Raising a lower bound a few operators at a time: 8 electrons in 6 orbitals of thioformamide with its C–H6 bond stretched to 2.60 Å

Thioformamide (CH₃NS, SMILES NC=S), with its C–H6 bond stretched from 1.09 to 2.60 Å. It lies in the xy plane. Bond lengths in Å: N–C 1.34; C–S 1.63. We keep 8 electrons in 6 localized RHF/cc-pVDZ orbitals, and freeze the other 24. Filled in the mean field: 1 = πz(N–C), 2 = πz(C–S), 3 = p(S), 4 = σ(C–H6). Empty: 5 = σ*(S–C–H6), 6 = πz*(N–C–S).

Let a_p and b_p remove an up and a down electron from orbital p, and E_pq = a_p†a_q + b_p†b_q. Then H = Σ h_pq E_pq + ½ Σ (pq|rs) (E_pq E_rs − δ_qr E_ps) is defined by these rounded integrals, with h_pq = h_qp and (pq|rs) = (qp|rs) = (rs|pq). Any others are set to zero. That can drop small repulsion integrals, apart from their mean field, which we add to h. With that and the rounding, this H is only a model of the active space. Energies are in millihartree.
h11 = −2504, h22 = −2489, h33 = −2410, h44 = −2145, h55 = −2110, h66 = −2386, h12 = −109, h16 = 108, h26 = 114, h34 = 253, h35 = −34, h45 = −400
(11|11) = 583, (11|22) = 237, (11|33) = 222, (11|44) = 244, (11|55) = 262, (11|66) = 395, (22|22) = 428, (22|33) = 376, (22|44) = 230, (22|55) = 263, (22|66) = 346, (33|33) = 409, (33|44) = 234, (33|55) = 272, (33|66) = 306, (44|44) = 394, (44|55) = 385, (44|66) = 312, (55|55) = 403, (55|66) = 344, (66|66) = 486
(12|12) = 10, (14|14) = 3, (15|15) = 3, (16|16) = 83, (23|23) = 20, (24|24) = 4, (25|25) = 6, (26|26) = 74, (34|34) = 28, (35|35) = 59, (36|36) = 6, (45|45) = 149, (46|46) = 14, (56|56) = 16
(11|16) = 99, (11|26) = −70, (11|34) = −38, (11|35) = −23, (11|45) = 81, (22|16) = −45, (22|26) = 38, (22|34) = −37, (22|35) = 50, (22|45) = 68, (33|16) = −34, (33|26) = 36, (33|34) = −30, (33|35) = 63, (33|45) = 49, (44|12) = 20, (44|16) = −36, (44|26) = −51, (44|35) = −68, (55|12) = 20, (55|16) = −41, (55|26) = −47, (55|34) = −10, (55|35) = −56, (55|45) = 19, (66|12) = 28, (66|16) = −43, (66|26) = −79, (66|34) = −58, (66|35) = −23, (66|45) = 128
(12|16) = −20, (12|26) = −20, (12|34) = −6, (12|35) = −11, (12|45) = 13, (14|46) = −5, (14|56) = −5, (15|46) = −5, (15|56) = −5, (16|26) = 11, (16|34) = 10, (16|35) = 4, (16|45) = −25, (23|25) = 6, (23|36) = 7, (23|46) = 3, (23|56) = 7, (24|46) = −5, (24|56) = −5, (25|36) = 5, (25|46) = −5, (25|56) = −4, (26|34) = 15, (26|35) = 44, (26|45) = −34, (34|35) = −4, (34|45) = −58, (35|45) = 11, (36|46) = −4, (36|56) = −3, (46|56) = 14

E₀ is the lowest energy of this finite-basis H for 8 electrons with total spin 0. ⟨H⟩ is linear in the moments γ_pq = ⟨E_pq⟩ and Γ(pq|rs) = ⟨E_pq E_rs⟩ − δ_qr γ_ps, the spin-free one- and two-electron reduced density matrices (RDMs). As H is real, we can take the state to be real, with γ_pq = γ_qp and Γ(pq|rs) = Γ(rs|pq) = Γ(qp|sr). Minimizing ⟨H⟩ over all values of the moments that meet a chosen set of necessary conditions is a semidefinite program, and gives a lower bound (the variational 2-RDM method, or bootstrap).

Our operators are the excitations E_pq, the triplet excitations M_pq = √6 b_p†a_q, the singlet pairs S_pq = b_q a_p + b_p a_q, the triplet pairs T_pq = √6 a_q a_p, the hole pairs S† and T†, and c_p = √2 a_p and c†. The square roots only clear fractions. Averaging a state over all directions of its spin leaves γ and Γ unchanged, so we always do so, for trial states too. Then γ and Γ determine the averages of our operators' products. Normal ordering gives
⟨E_pq†E_rs⟩ = δ_pr γ_qs + Γ(qp|rs)
⟨M_pq†M_rs⟩ = 3δ_pr γ_qs − Γ(qp|rs) − 2Γ(qs|rp)
⟨S_pq†S_rs⟩ = Γ(pr|qs) + Γ(ps|qr)
⟨T_pq†T_rs⟩ = Γ(pr|qs) − Γ(ps|qr)
For holes, add 2δ_pq w_rs + 2δ_rs w_pq − δ_ps w_rq − δ_rq w_ps to each Γ(pq|rs), where w = δ − γ.

The N-representability conditions that we impose are:
- Sum rules, two for the number of electrons and one for the total spin: Σ γ_pp = 8, Σ_r Γ(pq|rr) = 7γ_pq and Σ_r Γ(pr|rq) = −2γ_pq.
- Box bounds: 0 ≤ γ_pp ≤ 2, 0 ≤ Γ(pp|qq) ≤ 4, and any other γ is within ±1 and Γ within ±2.
- ⟨A†A⟩ ≥ 0 for each single operator A above.
- The square O†O has ⟨O†O⟩ ≥ 0 for every real combination O of the operators in a chosen basis, so that their moment matrix ⟨A†B⟩ is positive semidefinite. It has a block for each type of operator, and the constant 1 counts as type E. Complete blocks give the P (S, T), Q (S†, T†) and G (E, M) conditions.

This H is small enough to diagonalize, so we do that first. To make a trial state, we take the main kets of the exact lowest state, and optimize and round their amplitudes. This trial state, which we don't normalize, gives an upper bound. In its kets, pq creates the singlet pair a_p†b_q† + a_q†b_p†, and pp creates a_p†b_p†.
ψ = 200|11 22 33 44⟩ − 70|11 22 33 55⟩ − 19|11 33 44 66⟩ + 17|11 22 34 55⟩ − 16|22 33 44 66⟩ − 14|11 22 44 55⟩ − 11|11 26 35 44⟩ − 8|11 26 33 44⟩ + 8|11 33 55 66⟩ + 6|11 22 35 44⟩ + 5|11 22 33 45⟩ − 5|11 26 44 55⟩ − 5|11 35 44 66⟩ + 5|22 33 55 66⟩ − 4|11 24 33 56⟩ + 4|11 26 33 45⟩ + 4|11 26 33 55⟩ − 3|11 22 33 66⟩ − 3|14 22 33 56⟩ − 3|16 22 33 44⟩ − 2|11 22 34 66⟩ + 2|11 26 34 55⟩ + |11 33 45 66⟩ + |12 33 45 66⟩ + |16 22 33 45⟩ + |16 22 34 55⟩
Its energy is U ≈ −11326.542, and its correlation energy, counted from its first ket, is 87. The orbitals hold 1.99, 1.96, 1.96, 1.77, 0.27 and 0.05 electrons. By the gap we mean U minus the lower bound, and by a gain or loss a rise or fall of the lower bound. We also solve with complete blocks beforehand, and use that bound and E₀ to judge our progress and decide when to stop.

We start with the operators that come nearest to annihilating ψ, those whose ⟨A†A⟩ in ψ is under 0.2 times its average over all states with this number and spin:
Block E: E12, E13, E14, E15, E16, E21, E23, E24, E25, E26, E31, E32, E34, E35, E36, E46, E56, E66
Block M: all but M41, M42, M43, M45, M51, M52, M53, M54, M61, M62, M63, M64 and M65
Block S: S16, S26, S36, S45, S46, S56, S66
Block S†: all but S44†, S46†, S55†, S56† and S66†
Block T: T16, T26, T36, T45, T46, T56
Block T†: all but T25†, T36†, T46† and T56†
Block c: c5, c6
Block c†: c1†, c2†, c3†
The bound is then −13736.

At each step we look for single operators or small groups that would rule out the current minimizer, and shortlist them, mainly by cheap estimates that use ψ. We try each candidate by solving again, and keep the one that raises the bound most per operator. Those that we show or work through are picked afterwards: the winner, and a sample that favours large gains and violations. Choices are made before rounding, and ties or very near ties are broken arbitrarily. Gains, losses and computed bounds follow from the rounded gaps, so a very small gain or loss shows as zero. Moments, matrix entries, weights and other diagnostics are each rounded from unrounded values, so they can disagree in the last digits, or show as zero when small. Numbers are computed in floating point unless they are called proved. Proved bounds are rounded outwards, and the windows between them come from the printed numbers, as do percentages. By the minimizer we mean the optimal moments, taken near their analytic centre if they aren't unique.

The dual solution is a certificate: it writes ⟨H⟩ as the bound plus nonnegative terms, such as weighted squares. A term's slack is its value in ψ, so the slacks add up to the gap and show where the bound, or ψ, falls short. In a tight certificate, an operator's square can therefore have a large weight only if the operator nearly annihilates ψ. A certificate's split into squares isn't unique, so squares that we quote in different places can come from different splits.

Step 1. The gap is 2409. We try 31 candidates, and show 10.
Terms with most slack, taking at most one from each block: 116(2 − Γ(34|54)) has 229; 149(2 + Γ(45|45)) has 208.
(a) The minimizer has Γ(16|54) = 2 (−0.02 in ψ; coefficient −50 in ⟨H⟩, counting every term with this moment), Γ(16|26) = −2 (0.00 in ψ; coefficient 22 in ⟨H⟩), Γ(26|45) = 2 (0.11 in ψ; coefficient −68 in ⟨H⟩), γ22 = 1.39, γ55 = 0.84, γ66 = 1.43, Γ(16|61) = −1.39, Γ(26|62) = −1.39 and Γ(45|54) = −0.57. For O = E16 − E45 + E62,
⟨O†O⟩ = [γ66 + Γ(16|61)] + [γ55 + Γ(45|54)] + [γ22 + Γ(26|62)] − 2Γ(16|54) + 2Γ(16|26) − 2Γ(26|45) = 0.04 + 0.27 + 0.00 − 4.00 − 4.00 − 4.00 = −11.69, against 2.0 in ψ.
Adding E45 and E62 would constrain Γ(34|54), Γ(26|35), Γ(26|54), Γ(26|26) and 4 more, whose box-bound terms have slack 229 + 160 + 138 + 134 + 333 = 994. They gain 1038, and separately they gain 511 and 421.
(b) The minimizer has Γ(14|56) = 2 (0.03 in ψ; coefficient −10 in ⟨H⟩), γ44 = 1.48, Γ(11|44) = 2.90, Γ(14|41) = −1.43, Γ(55|66) = 0.96 and Γ(56|65) = −0.07. For O = M14 + M65,
⟨O†O⟩ = [3γ44 − 2Γ(11|44) − Γ(14|41)] + [3γ55 − 2Γ(55|66) − Γ(56|65)] − 2[Γ(14|56) + 2Γ(16|54)] = 0.07 + 0.67 − 12.00 = −11.26, against 0.8 in ψ.
Adding M65 would constrain Γ(26|54), Γ(16|54), Γ(56|56), Γ(14|56) and 3 more, whose box-bound terms have slack 138 + 101 + 32 + 20 + 48 = 339. It gains 236.
Gains from other candidates: E43 → 148; E45 and E61 → 853; E45, E61 and E62 → 1336; M45 → 406; M63 → 189; S44†, S55† and S66† → 1279; S56† → 119; T36† → 164.
We keep E45 and E62.

In tables, O combines the new operators, and perhaps some already in the basis, so that its square has a negative average at the minimizer.

Step 2. The gap is 1371. We try 30 candidates, and show 8.
The off-diagonal moments that lower the minimizer's energy most, relative to ψ, are Γ(35|44) = 2 (0.12 in ψ; coefficient −136 in ⟨H⟩), Γ(11|45) = −1.51 (0.04 in ψ; coefficient 162 in ⟨H⟩), Γ(22|45) = −1.62 (0.04 in ψ; coefficient 136 in ⟨H⟩) and Γ(26|44) = 2 (−0.11 in ψ; coefficient −102 in ⟨H⟩).
The minimizer has Γ(16|34) = −2 (−0.01 in ψ; coefficient 20 in ⟨H⟩), Γ(16|61) = −1.14 (−0.04 in ψ; coefficient 83 in ⟨H⟩), γ33 = 0.90, γ66 = 1.16 and Γ(34|43) = −0.25. For O = E16 + 0.9 E43,
⟨O†O⟩ = [γ66 + Γ(16|61)] + 0.81[γ33 + Γ(34|43)] + 1.8Γ(16|34) = 0.02 + 0.53 − 3.60 = −3.05, against 0.20 in ψ.
Adding E43 would constrain Γ(34|34) and Γ(16|34), whose box-bound terms have slack 57 + 40 = 97. It gains 99.
Other candidates:
add | O | ⟨O†O⟩ | in ψ | gain
E54 | E16 − E54 − 0.8 E35 | −5.5 | 1.5 | 283
E61 | E61 + 0.8 E34 − 0.8 E45 | −5.4 | 2.0 | 298
M53 | M35 − M53 | −10 | 4.5 | 127
M63 | M63 − 0.7 M36 + 0.7 M56 | −15 | 5.8 | 115
S11 | S66 + 0.7 S11 | −3.0 | 1.6 | 98
S44†, S55†, S66† | S11† + S44† + S66† + 0.9 S55† | −45 | 4.2 | 890
T36† | T23† − 0.9 T36† | −4.6 | 0.07 | 126
We keep E61, which moves an electron from πz(N–C) to πz*(N–C–S).

Step 3. The gap is 1073. We try 30 candidates, and show 6.
Slack in each block or other part of the certificate, leaving out any that rounds to zero: box bounds 818, single operators 117, E 115, M 11, S 2, S† 7, T† 3.
The minimizer has Γ(35|45) = −2 (−0.14 in ψ; coefficient 22 in ⟨H⟩), Γ(45|45) = −2 (−0.60 in ψ; coefficient 149 in ⟨H⟩), γ44 = 1.45, γ55 = 0.83, Γ(35|53) = −0.25, Γ(35|54) = −0.13 and Γ(45|54) = 0.00. For O = E54 + 0.9 E35 + 0.8 E45,
⟨O†O⟩ = [γ44 + Γ(45|54)] + 0.81[γ55 + Γ(35|53)] + 0.64[γ55 + Γ(45|54)] + 1.8Γ(35|45) + 1.6Γ(45|45) + 1.44Γ(35|54) = 1.45 + 0.47 + 0.53 − 3.60 − 3.20 − 0.19 = −4.54, against 0.78 in ψ.
Adding E54 would constrain Γ(45|45) and Γ(35|45), whose box-bound terms have slack 208 + 41 = 249. It gains 197.
Other candidates:
add | O | ⟨O†O⟩ | in ψ | gain
E53 | E35 + E53 | −2.8 | 1.6 | 139
M45 | M45 + 0.9 M44 | −13 | 0.7 | 169
M54 | M54 + 0.8 M16 − 0.8 M35 | −14 | 4.5 | 127
S55 | S55 + 0.9 S66 | −6.6 | 0.57 | 102
S44†, S55†, S66† | S33† + S44† + S55† + S66† | −47 | 4.9 | 735
We keep S44†, S55† and S66†.

Step 4. The gap is 338. We try 29 candidates, and show 9.
Terms with most slack: the square of S66† + 0.63 S44† + 0.63 S55† + 0.53 S45† + … with weight 13 has 53; the square of E35 − 0.88 E45 + 0.83 E62 + 0.72 E26 + … with weight 53 has 48; 10(2 + Γ(25|36)) has 21.
(a) The minimizer has Γ(14|56) = 2 (0.03 in ψ; coefficient −10 in ⟨H⟩), γ44 = 1.32, γ55 = 0.68, Γ(14|41) = −1.32 and Γ(56|65) = −0.60. For O = E14 − E65,
⟨O†O⟩ = [γ44 + Γ(14|41)] + [γ55 + Γ(56|65)] − 2Γ(14|56) = 0.00 + 0.08 − 4.00 = −3.92, against 0.22 in ψ.
Adding E65 would constrain Γ(14|56) and Γ(24|56), whose box-bound terms have slack 20 + 20 = 40. It gains 59.
(b) The minimizer has Γ(26|33) = −2 (−0.14 in ψ; coefficient 72 in ⟨H⟩) and γ66 = 1.19 (0.05 in ψ). For A = T23† and B = T36†,
⟨A†A⟩ = 6 − 3γ22 − 3γ33 + Γ(22|33) − Γ(23|32) = 0.00
⟨A†B⟩ = 3γ26 + Γ(23|36) − Γ(26|33) = 2.90, ⟨B†B⟩ = 6 − 3γ33 − 3γ66 + Γ(33|66) − Γ(36|63) = 0.02
So O = A − B has ⟨O†O⟩ = −5.8, against 0.08 in ψ.
Adding T36† would constrain Γ(26|33), whose box-bound term has slack 9. It gains 113.
Gains from other candidates: E11 → 57; E33 → 69; E41 → 24; M45 → 44; M54 → 52; S14, S23 and S24 → 73; S56† → 90.
We keep T36†, which puts a triplet pair into p(S) and πz*(N–C–S).

Step 5. The gap is 224.6. We try 28 candidates, and show 10.
Terms with most slack: the square of E45 − 0.64 E35 − 0.42 E34 − 0.41 E62 + … with weight 90 has 37; 10(2 + Γ(25|36)) has 21; the square of S44† + 0.82 S55† − 0.68 S26† + 0.59 S45† + … with weight 22 has 21.
(a) The minimizer has Γ(25|36) = −2 (0.09 in ψ; coefficient 10 in ⟨H⟩) and Γ(15|46) = 2 (0.02 in ψ; coefficient −10 in ⟨H⟩). For A = S56†, B = S14† and C = S23†,
⟨A†A⟩ = 2 − γ55 − γ66 + Γ(55|66) + Γ(56|65) = 1.61
⟨A†B⟩ = Γ(15|46) + Γ(16|45) = 2.58, ⟨B†B⟩ = 2 − γ11 − γ44 + Γ(11|44) + Γ(14|41) = 0.00
⟨A†C⟩ = Γ(25|36) + Γ(26|35) = −2.69, ⟨B†C⟩ = Γ(12|43) + Γ(13|42) = 0.00, ⟨C†C⟩ = 2 − γ22 − γ33 + Γ(22|33) + Γ(23|32) = 0.03
So O = A − 0.9B + 0.9C has ⟨O†O⟩ = −7.9, against 1.4 in ψ.
Adding S56† would constrain Γ(25|36), Γ(25|46), Γ(16|55), Γ(15|46) and Γ(26|55), whose box-bound terms have slack 21 + 20 + 20 + 20 + 14 = 95. It gains 92.2.
(b) The minimizer has Γ(24|56) = 2 (0.04 in ψ; coefficient −10 in ⟨H⟩), γ55 = 0.38, γ66 = 0.25, Γ(22|66) = 0.41, Γ(26|54) = 0.00, Γ(26|62) = −0.17, Γ(44|55) = 0.21 and Γ(45|54) = −0.13. For O = M26 + 0.9 M45,
⟨O†O⟩ = [3γ66 − 2Γ(22|66) − Γ(26|62)] + 0.81[3γ55 − 2Γ(44|55) − Γ(45|54)] − 1.8[2Γ(24|56) + Γ(26|54)] = 0.10 + 0.69 − 7.20 = −6.41, against 0.53 in ψ.
Adding M45 would constrain Γ(14|56) and Γ(24|56), whose box-bound terms have slack 20 + 20 = 40. It gains 40.0.
Gains from other candidates: E52 → 43.3; E65 → 76.3; M62 → 21.0; M65 → 75.8; S14, S23 and S25 → 77.5; S15 → 34.6; S25 → 26.2; T56† → 50.9.
We keep S56†, which puts a singlet pair into σ*(S–C–H6) and πz*(N–C–S).

Step 6. The gap is 132.4. We try 25 candidates, and show 9.
The minimizer has Γ(14|56) = 2 (0.03 in ψ; coefficient −10 in ⟨H⟩), γ55 = 0.36, γ66 = 0.49, Γ(11|66) = 0.95, Γ(16|54) = −0.03, Γ(16|61) = −0.47, Γ(44|55) = 0.38 and Γ(45|54) = −0.26. For O = M16 + 0.9 M45,
⟨O†O⟩ = [3γ66 − 2Γ(11|66) − Γ(16|61)] + 0.81[3γ55 − 2Γ(44|55) − Γ(45|54)] − 1.8[2Γ(14|56) + Γ(16|54)] = 0.04 + 0.47 − 7.15 = −6.64, against 0.52 in ψ.
Adding M45 gains 44.1.
Other candidates:
add | O | ⟨O†O⟩ | in ψ | gain
E41 | E41 − E56 | −3.2 | 0.22 | 19.5
E65 | E14 − 0.9 E65 | −3.3 | 0.17 | 52.5
M41 | M56 + 0.8 M41 | −2.1 | 0.57 | 22.6
M64 | M24 + 0.5 M64 | −1.0 | 1.6 | 8.7
M65 | M65 − 0.9 M25 | −4.6 | 0.76 | 53.9
S15 | S15 − S46 | −3.2 | 0.29 | 20.7
S46† | S25† − S46† | −3.8 | 0.23 | 53.2
T25 | T25 − T56 | −5.0 | 0.77 | 23.1
We keep M65, which moves an electron from σ*(S–C–H6) to πz*(N–C–S) and flips its spin. The new certificate has M65 in the square of M14 + M24 + 0.87 M65 + 0.65 M15 + …, with weight 5.7, and its cross terms with M65 supply all of the coefficient −10 of Γ(14|56) in ⟨H⟩.

If a square averages to −v at the minimizer, forcing it up to zero should raise the bound by about kv²/2, where k is its stiffness. A new operator often gains more than that, since it allows other squares too. One extra solve gives the stiffness of every square: 1/k = gᵀ(∇²Φ)⁻¹g, where g is the gradient of that average with respect to the independent moments, and Φ = −μ Σ log det is the interior-point solver's barrier, summed over the blocks and scalar inequalities, at the central path's point with μ = gap/200. These estimates can be a poor guide, so we leave them out at steps where box bounds account for much of the gap, and out of a step's table, or its set of worked examples, if that has an estimate far above the gap.

Step 7. The gap is 78.5. We try 31 candidates, and show 8.
Slack by part: E 46, M 11, S 2, S† 17, T† 3.
Terms with most slack: the square of E45 − 0.76 E35 − 0.47 E34 − 0.47 E62 + … with weight 68 has 32; the square of S44† + 0.67 S55† + 0.51 S33† + 0.49 S45† + … with weight 41 has 12.
The minimizer has Γ(44|45) = 0.46 (0.03 in ψ; coefficient 0 in ⟨H⟩), Γ(45|55) = 0.10 (−0.01 in ψ; coefficient 38 in ⟨H⟩), Γ(44|44) = 1.57, Γ(44|55) = 0.40, Γ(45|45) = −0.65, Γ(45|54) = −0.26 and Γ(55|55) = 0.18. For O = S45 − S55 − 0.6 S44,
⟨O†O⟩ = [Γ(44|55) + Γ(45|54)] + 2Γ(55|55) + 0.72Γ(44|44) − 4Γ(45|55) − 2.4Γ(44|45) + 2.4Γ(45|45) = 0.14 + 0.36 + 1.13 − 0.40 − 1.10 − 1.56 = −1.43, against 0.33 in ψ.
Adding S44 and S55 would give the enlarged matrix the lowest eigenvalue −0.62, whose eigenvector's square has stiffness 30, which suggests a gain of 5.8. They gain 5.6, and separately they gain 1.2 and 0.1.
Other candidates:
add | lowest eigenvector of the enlarged matrix | eigenvalue −v | eigenvector's square in ψ | k | kv²/2 | gain
E33, E54 | 0.7 E45 + 0.4 E54 − 0.3 E26 − 0.3 E33 + … | −0.65 | 0.38 | 63 | 13 | 24.1
E52 | 0.9 E36 − 0.4 E46 − 0.2 E52 + 0.03 E56 + … | −0.077 | 0.062 | 150 | 0.4 | 0.8
E54 | 0.7 E45 − 0.4 E16 + 0.4 E54 + 0.2 E35 + … | −0.34 | 0.11 | 200 | 12 | 13.9
M45 | 0.6 M45 + 0.5 M26 − 0.3 M35 + 0.3 M44 + … | −0.52 | 0.21 | 8.1 | 1.1 | 4.8
M54 | 0.7 M44 − 0.4 M55 − 0.3 M35 + 0.3 M54 + … | −0.55 | 0.49 | 41 | 6.2 | 7.7
S46† | 0.7 S46† + 0.5 S13† − 0.3 S25† + 0.3 S23† + … | −0.67 | 0.18 | 0.36 | 0.1 | 6.0
T25† | 0.7 T23† + 0.7 T25† − 0.2 T36† + 0.05 T24† + … | −0.33 | 0.026 | 63 | 3.4 | 6.4
We keep E54, which moves an electron from σ(C–H6) to σ*(S–C–H6). To see why E45 and E54 go together, note that E45|11 22 33 55⟩ = E54|11 22 33 44⟩. These kets have amplitudes −70 and 200 in ψ, so they cancel in E45 + 0.35 E54. Its square averages to 0.025 in ψ, against 0.23 for E45 alone. The new certificate has E54 in the square of E45 + 0.33 E54 − 0.32 E34 − 0.27 E16 + …, with weight 64, and its cross terms with E54 supply 42 of the coefficient 149 of Γ(45|45) in ⟨H⟩.

Step 8. The gap is 64.6. We try 30 candidates, and show 8.
(a) The minimizer has Γ(22|33) = 3.00 (3.86 in ψ) and γ55 = 0.48 (0.27 in ψ). For A = T23† and B = T25†,
⟨A†A⟩ = 6 − 3γ22 − 3γ33 + Γ(22|33) − Γ(23|32) = 0.09
⟨A†B⟩ = −3γ35 + Γ(22|35) − Γ(23|52) = −0.49, ⟨B†B⟩ = 6 − 3γ22 − 3γ55 + Γ(22|55) − Γ(25|52) = 0.10
So O = A + B has ⟨O†O⟩ = −0.79, against 0.046 in ψ.
Adding T25† would give eigenvalue −0.44 and stiffness 70, so we expect 6.8. It gains 12.6.
(b) The minimizer has Γ(24|56) = 0.50 (0.04 in ψ; coefficient −10 in ⟨H⟩), Γ(22|66) = 0.50 (0.05 in ψ), Γ(44|55) = 0.50 (0.08 in ψ), γ55 = 0.48, γ66 = 0.39, Γ(26|54) = −0.07, Γ(26|62) = −0.10 and Γ(45|54) = −0.25. For O = M26 + 0.8 M45,
⟨O†O⟩ = [3γ66 − 2Γ(22|66) − Γ(26|62)] + 0.64[3γ55 − 2Γ(44|55) − Γ(45|54)] − 1.6[2Γ(24|56) + Γ(26|54)] = 0.27 + 0.44 − 1.49 = −0.78, against 0.42 in ψ.
Adding M45 would give eigenvalue −0.76 and stiffness 6.3, so we expect 1.8. It gains 9.9.
(c) The minimizer has Γ(44|45) = 0.36 (0.03 in ψ; coefficient 0 in ⟨H⟩), γ45 = 0.29 (0.02 in ψ; coefficient −800 in ⟨H⟩), γ44 = 1.69, Γ(44|44) = 1.62 and Γ(45|45) = −0.53. For O = E45 + 0.4 E54 − 0.2 E44,
⟨O†O⟩ = [γ55 + Γ(45|54)] + 0.16[γ44 + Γ(45|54)] + 0.04[γ44 + Γ(44|44)] + 0.8Γ(45|45) − 0.4[γ45 + Γ(44|45)] − 0.16Γ(44|45) = 0.230 + 0.230 + 0.132 − 0.424 − 0.260 − 0.058 = −0.150, against 0.14 in ψ.
Adding E44 would give eigenvalue −0.22 and stiffness 150, so we expect 3.6. It gains 6.5.
Gains from other candidates: E22 → 9.2; E53 → 10.7; M41 → 0.1; S35, S44 and S55 → 9.7; S46† → 7.6.
We keep T25†, which puts a triplet pair into πz(C–S) and σ*(S–C–H6).

Step 9. The gap is 52.0. We try 29 candidates, and show 13.
Slack by part: E 31, M 10, S 1, S† 8, T† 2.
(a) The minimizer has Γ(22|33) = 3.40 (3.86 in ψ) and Γ(25|36) = 0.77 (0.09 in ψ; coefficient 10 in ⟨H⟩). For A = T23† and B = T56†,
⟨A†A⟩ = 6 − 3γ22 − 3γ33 + Γ(22|33) − Γ(23|32) = 0.08
⟨A†B⟩ = Γ(25|36) − Γ(26|35) = 1.55, ⟨B†B⟩ = 6 − 3γ55 − 3γ66 + Γ(55|66) − Γ(56|65) = 4.39
So O = A − 0.3B has ⟨O†O⟩ = −0.45, against 0.31 in ψ.
Adding T56† would give eigenvalue −0.53 and stiffness 35, so we expect 4.9. It gains 11.5.
(b) The minimizer has Γ(26|35) = −0.79 (−0.19 in ψ; coefficient 88 in ⟨H⟩), γ33 = 1.72, γ66 = 0.19, Γ(26|62) = −0.13 and Γ(35|53) = −0.01. For O = E26 + 0.4 E53,
⟨O†O⟩ = [γ66 + Γ(26|62)] + 0.16[γ33 + Γ(35|53)] + 0.8Γ(26|35) = 0.06 + 0.27 − 0.63 = −0.30, against 0.19 in ψ.
Adding E53 would give eigenvalue −0.34 and stiffness 210, so we expect 12. It gains 12.7.
(c) The minimizer has γ45 = 0.17 (0.02 in ψ; coefficient −800 in ⟨H⟩) and Γ(35|55) = 0.11 (0.00 in ψ; coefficient −112 in ⟨H⟩). For A = M35, B = M55, C = M34 and D = M54,
⟨A†A⟩ = 3γ55 − 2Γ(33|55) − Γ(35|53) = 0.29
⟨A†B⟩ = −3Γ(35|55) = −0.34, ⟨B†B⟩ = 3γ55 − 3Γ(55|55) = 0.63
⟨A†C⟩ = 3γ45 − 2Γ(33|45) − Γ(34|53) = 0.06, ⟨B†C⟩ = −Γ(34|55) − 2Γ(35|54) = 0.17, ⟨C†C⟩ = 3γ44 − 2Γ(33|44) − Γ(34|43) = 0.59
⟨A†D⟩ = −3Γ(35|45) = 0.79, ⟨B†D⟩ = 3γ45 − 3Γ(45|55) = 0.36, ⟨C†D⟩ = −Γ(34|45) − 2Γ(35|44) = −0.40, ⟨D†D⟩ = 3γ44 − 2Γ(44|55) − Γ(45|54) = 4.55
So O = A + 0.6B − 0.4C − 0.2D has ⟨O†O⟩ = −0.21, against 0.094 in ψ.
Adding M54 would give eigenvalue −0.19 and stiffness 77, so we expect 1.4. It gains 2.1.
Gains from other candidates: E11 → 4.1; E22 → 4.3; E52 → 4.5; E55 → 4.1; E65 → 4.0; M41 → 0.1; M43 → 1.8; M45 → 6.0; T23 → 1.0; T46† → 3.9.
We keep E53, which moves an electron from p(S) to σ*(S–C–H6).

Step 10. The gap is 39.3. We try 29 candidates, and show 10.
Terms with most slack: the square of E45 − 0.76 E35 − 0.66 E26 − 0.6 E34 + … with weight 67 has 11; the square of M14 + 0.97 M24 + 0.95 M65 − 0.81 M56 + … with weight 5.0 has 5; the square of S45† + 0.95 S44† + 0.88 S11† + 0.61 S35† + … with weight 16 has 4.0.
(a) The minimizer has γ45 = 0.159 (0.02 in ψ; coefficient −800 in ⟨H⟩), Γ(45|66) = −0.076 (0.00 in ψ; coefficient 256 in ⟨H⟩), Γ(45|54) = −0.065 (−0.033 in ψ; coefficient 149 in ⟨H⟩), γ44 = 1.69, γ55 = 0.382, γ66 = 0.243, Γ(45|45) = −0.617 and Γ(66|66) = 0.13. For O = E45 + 0.5 E66 + 0.4 E54 − 0.3,
⟨O†O⟩ = [γ55 + Γ(45|54)] + 0.25[γ66 + Γ(66|66)] + 0.16[γ44 + Γ(45|54)] + 0.09 + 1.4Γ(45|66) + 0.8Γ(45|45) − 0.84γ45 − 0.3γ66 = 0.760 (diagonal) − 0.806 (cross terms) = −0.046, against 0.10 in ψ.
Adding the constant would give eigenvalue −0.16 and stiffness 380, so we expect 4.9. It gains 8.2.
(b) The minimizer has Γ(24|56) = 0.35 (0.04 in ψ; coefficient −10 in ⟨H⟩) and Γ(34|55) = −0.29 (−0.12 in ψ; coefficient −20 in ⟨H⟩). For A = M26, B = M45 and C = M35,
⟨A†A⟩ = 3γ66 − 2Γ(22|66) − Γ(26|62) = 0.23
⟨A†B⟩ = −2Γ(24|56) − Γ(26|54) = −0.72, ⟨B†B⟩ = 3γ55 − 2Γ(44|55) − Γ(45|54) = 0.83
⟨A†C⟩ = −2Γ(23|56) − Γ(26|53) = 0.05, ⟨B†C⟩ = −2Γ(34|55) − Γ(35|54) = 0.48, ⟨C†C⟩ = 3γ55 − 2Γ(33|55) − Γ(35|53) = 0.14
So O = A + 0.9B − 0.8C has ⟨O†O⟩ = −1.1, against 0.33 in ψ.
Adding M45 would give eigenvalue −0.55 and stiffness 14, so we expect 2.1. It gains 7.0.
Gains from other candidates: E11 → 7.4; E33 → 7.7; E52 → 2.5; E55 → 6.3; M63 → 0.3; S34, S44 and S55 → 5.0; S46† → 4.5; T56† → 5.6.
We keep the constant.

Steps 11 to 17, showing only what we keep:
step | gap | add | O | ⟨O†O⟩ | in ψ | gain
11 | 31.1 | T56† | T23† − 0.6 T36† − 0.2 T56† | −0.27 | 0.10 | 8.5
12 | 22.58 | T46† | T25† + 0.9 T36† − 0.8 T46† | −0.61 | 0.17 | 4.52
13 | 18.06 | E43 | E16 + 0.7 E43 | −0.26 | 0.12 | 5.68
14 | 12.38 | E11, E44, E55 | E45 − 0.8 E55 − 0.7 E44 + 0.6 E11 + 0.6 E66 + 0.4 E54 | −0.090 | 0.12 | 4.74
15 | 7.64 | E65 | E14 − 0.4 E56 − 0.4 E65 | −0.029 | 0.042 | 0.44
16 | 7.20 | E64 | E46 − 0.8 E15 − 0.8 E36 + 0.1 E64 | −0.016 | 0.019 | 0.44
17 | 6.76 | S11, S22, S44, S55 | S66 + 0.7 S55 + 0.3 S44 + 0.1 S11 + 0.1 S22 | −0.20 | 0.049 | 1.42

With 25 operators added, the bound is −11331.88 and the gap is 5.34. We stop here to keep the program small.

To judge what completing one block would gain, we can add up kv²/2 over the negative eigenvectors that it would have at the last minimizer:
block | lowest eigenvalue | Σ kv²/2 | gain
E | −0.011 | 0.31 | 0.59
M | −0.083 | 0.35 | 0.81
S | −0.0083 | 0.03 | 0.12
S† | −0.019 | 0.13 | 0.25
T | 0.047 | 0 | 0.00
Completing every block, which gives all of P, Q and G, would leave a gap of 3.82. Adding the T1 and T2 conditions as well, ⟨O†O + OO†⟩ ≥ 0 for every cubic O, would leave 0.683.

To see which of the first 16 choices still matter, we take each out of the final basis in turn:
operators | gain when added | loss if removed now
E45, E62 | 1038 | 46.1
E61 | 298 | 3.23
S44†, S55†, S66† | 735 | 36.3
T36† | 113 | 1.60
S56† | 92.2 | 11.32
M65 | 53.9 | 0.00
E54 | 13.9 | 25.6
T25† | 12.6 | 1.94
E53 | 12.7 | 8.58
1 | 8.2 | 1.95
T56† | 8.5 | 1.77
T46† | 4.52 | 1.28
E43 | 5.68 | 4.09
E11, E44, E55 | 4.74 | 5.04
E65 | 0.44 | 0.40
E64 | 0.44 | 0.31

Call an orbital full if it holds over 1.5 electrons in ψ, empty if under 0.5, and otherwise half-full. This is what the bound loses when a whole class of operators is taken out of the basis, leaving aside the constant and any linear operators:
block | takes electrons from | puts them into | operators | loss
E | full | full | 12 | 107.1
E | empty | full | 8 | 77.1
E | full | empty | 5 | 68.8
E | empty | empty | 4 | 10.75
M | full | full | 13 | 0.20
M | empty | full | 7 | 0.08
M | empty | empty | 4 | 0.15
S | full, full | – | 3 | 1.23
S | empty, full | – | 5 | 0.92
S | empty, empty | – | 3 | 1.62
S† | – | full, full | 10 | 55.1
S† | – | empty, full | 7 | 13.35
S† | – | empty, empty | 3 | 42.3
T | empty, full | – | 5 | 0.00
T | empty, empty | – | 1 | 0.00
T† | – | full, full | 6 | 2.45
T† | – | empty, full | 8 | 3.34
T† | – | empty, empty | 1 | 1.77

A cheaper search takes the candidate with the highest score per operator at each step, without trying the others. Let −v be the lowest eigenvalue that the candidate's block would have at the minimizer, and s the average in ψ of that eigenvector's square. To offset the factors √6, we divide the violations in blocks M, T and T† by 3 before comparing them. From the same start, each score picks up to 13 operators, and stops sooner if it finds no candidate that fits. These are its picks, and the gap after each:
By the violation v: S44† → 1992; S66† → 1554; S55† → 1130; S56† → 993; S46† → 813; E63 → 588; E45 → 355; E54 → 168.1; E62 → 117.0; S55 → 112.0; E55 → 87.9; E33 → 65.2; E44 → 42.2.
By the relative violation v/(v + s): T36† → 2245; S46† → 2120; T25† → 2070; S44† → 1650; T46† → 1343; S35 → 1331; S55 → 1299; S56† → 1175; S55† → 783; S66† → 397; E53 → 272.8; E54 → 87.4; E45 → 56.1.
By their product v²/(v + s): S44† → 1992; S66† → 1554; S55† → 1130; S46† → 1005; S56† → 813; E63 → 588; E45 → 355; E54 → 168.1; E53 → 133.4; E55 → 92.4; S55 → 90.4; E33 and E44 → 52.5.
The search above left 31.1 after 13 operators.

The sum-of-squares certificate for the conditions that we chose, rounded to rational numbers and verified in exact arithmetic, proves E₀ ≥ −11331.88. These are some of its main squares:
weight | operator | slack
165 | E16 + 0.18 E26 − 0.15 E45 + 0.14 + … | 0.3
133 | S11† + 0.53 S16† + 0.09 S66† − 0.09 S12† + … | 0.1
130 | E26 + 0.37 E35 − 0.32 E66 + 1.24 + … | 0.6
118 | E45 − 0.38 E55 − 0.38 E44 + 0.58 + … | 1.0
40 | E35 − 0.52 E44 − 0.47 E55 + 1.36 + … | 0.3
36 | S44† − 0.37 S35† − 0.34 S45† + 0.34 S55† + … | 0.04
Since E16 puts an electron into the nearly full πz(N–C), it nearly annihilates ψ, and its square averages to only 0.014 there.
Note that S11†|22 33 44 66⟩ = S66†|11 22 33 44⟩. These kets have amplitudes −16 and 200 in ψ, so they cancel in S11† + 0.08 S66†. Its square averages to 0.00051 in ψ, against 0.024 for S11† alone.
Since E26 puts an electron into the nearly full πz(C–S), it nearly annihilates ψ, and its square averages to only 0.056 there.

With the trial state, we have proved −11331.88 ≤ E₀ ≤ −11326.54, a window of 5.34, or 6.1% of ψ's correlation energy. Our earlier diagonalization gave E₀ ≈ −11327.10, so the lower bound is off by 4.78 and the upper by 0.56.